Nucleation of superconductivity in a film in a reversing magnetic field

The linearized Ginzburg–Landau operator H = −∂²/∂x² + (−i∂/∂y − A(x))² acts in the continuum strip, with ∂ψ/∂x = ½ψ at x = 0 and ∂ψ/∂x = 0 at x = 6. The field B = A′ is 1 for 0 < x < 2, −2 for 2 < x < 4 and 2 for 4 < x < 6, and A(0) = 0. Enclose E, the bottom of the spectrum.

Bounds are rounded outwards (lower ones down, upper ones up), and the least values of G and the parabolas' minima are rounded down. Gaps come from the printed numbers.

Here A = x, −2x + 6 and 2x − 10 in turn. For ψ = e^(iky)f(x), the potential for f is (A − k)², with lowest level E(k).

From above, take f = 21 + 8x − 4x² on 0 < x < 3.5, and 0 elsewhere.
x | ∫f² | ∫f′² | ∫Af² | ∫A²f²
0 to 2 | 16846/15 | 128/3 | 16846/15 | 153752/105
2 to 3.5 | 1359/5 | 312 | 6309/20 | 16398/35
The best k is ⟨A⟩ ≈ 1.0313, with energy 0.2543 + 1.3857 − 1.0636 + 0.1581 (the last from the boundary), so E ≤ 0.735.

At k = 1, for any continuous F, expanding ∫(f′ + Ff)² ≥ 0 bounds E(k) by the least of G = F′ − F² + (A − 1)².
x | F | G | least
0 to 0.5 | −0.5 + 0.32x | 1.07 − 1.68x + 0.8976x² | 0.454
0.5 to 1 | −0.56 + 0.44x | 1.1264 − 1.5072x + 0.8064x² | 0.422
1 to 1.5 | −0.56 + 0.44x | 1.1264 − 1.5072x + 0.8064x² | 0.425
1.5 to 2 | −0.2 + 0.2x | 1.16 − 1.92x + 0.96x² | 0.440
2 to 2.5 | −1.32 + 0.76x | 24.0176 − 17.9936x + 3.4224x² | 0.423
2.5 to 3 | −1.52 + 0.84x | 23.5296 − 17.4464x + 3.2944x² | 0.431
3 to 3.5 | −0.32 + 0.44x | 25.3376 − 19.7184x + 3.8064x² | 0.440
3.5 to 4 | 8.5 − 2.08x | −49.33 + 15.36x − 0.3264x² | 0.431
4 to 4.5 | 9.94 − 2.44x | 19.7564 + 4.5072x − 1.9536x² | 0.478
4.5 to 5 | −2.3 + 0.28x | 115.99 − 42.712x + 3.9216x² | 0.470
5 to 5.5 | −4.7 + 0.76x | 99.67 − 36.856x + 3.4224x² | 0.443
5.5 to 6 | −4.48 + 0.72x | 101.6496 − 37.5488x + 3.4816x² | 0.449
The boundary terms have the right sign, as F(0) = −0.5 ≥ −0.5 and F(6) = −0.16 ≤ 0, so E(1) ≥ 0.422, against an uncertified estimate of 0.676.

A ranges from −2 to 2, and beyond those k the potential only rises. In between, E(k) − k² is a minimum of functions linear in k, so it's concave and lies above its chords. Fine step potentials bound E(k) at each node:
k | E(k) ≥ | parabola below E back to the last node (rounded) | its minimum
−2 | 1.997 | – | –
−0.8 | 1.153 | k² + 2.0967k + 2.1903 | 1.091 at −1.05
0 | 1.249 | k² + 0.9200k + 1.2490 | 1.037 at −0.46
0.8 | 0.711 | k² − 1.4725k + 1.2490 | 0.706 at 0.74
1 | 0.675 | k² − 1.9800k + 1.6550 | 0.674 at 0.99
1.2 | 0.690 | k² − 2.1250k + 1.8000 | 0.671 at 1.06
2 | 1.305 | k² − 2.4313k + 2.1675 | 0.689 at 1.22
The weakest stretch, 1 to 1.2, gives E ≥ 0.671.

Finite elements at k = 1.043 give E ≤ 0.67444. Adding nodes where the bound is weakest, with each E(k) bounded to five places:
nodes | weakest k | lower | gap/max abs(B) | seconds
2 | 0.09 | −2.4 | 1.5 | 0.1
4 | −0.81 | 0.588 | 0.043 | 0.2
7 | 1.06 | 0.6715 | 0.0015 | 0.3
9 | 1.05 | 0.67433 | 5.5e-5 | 0.4
With 9 nodes, the parabolas stay above the unrounded upper bound outside [1, 1.2], so any minimizing k lies there.

At k = 1.043, ⟨x⟩ ≈ 1.33, ⟨(A − k)²⟩ ≈ 0.330 and E″ ≈ 1.3, and the regions hold 0.7948, 0.2045 and 6.7e-4 of the state (uncertified).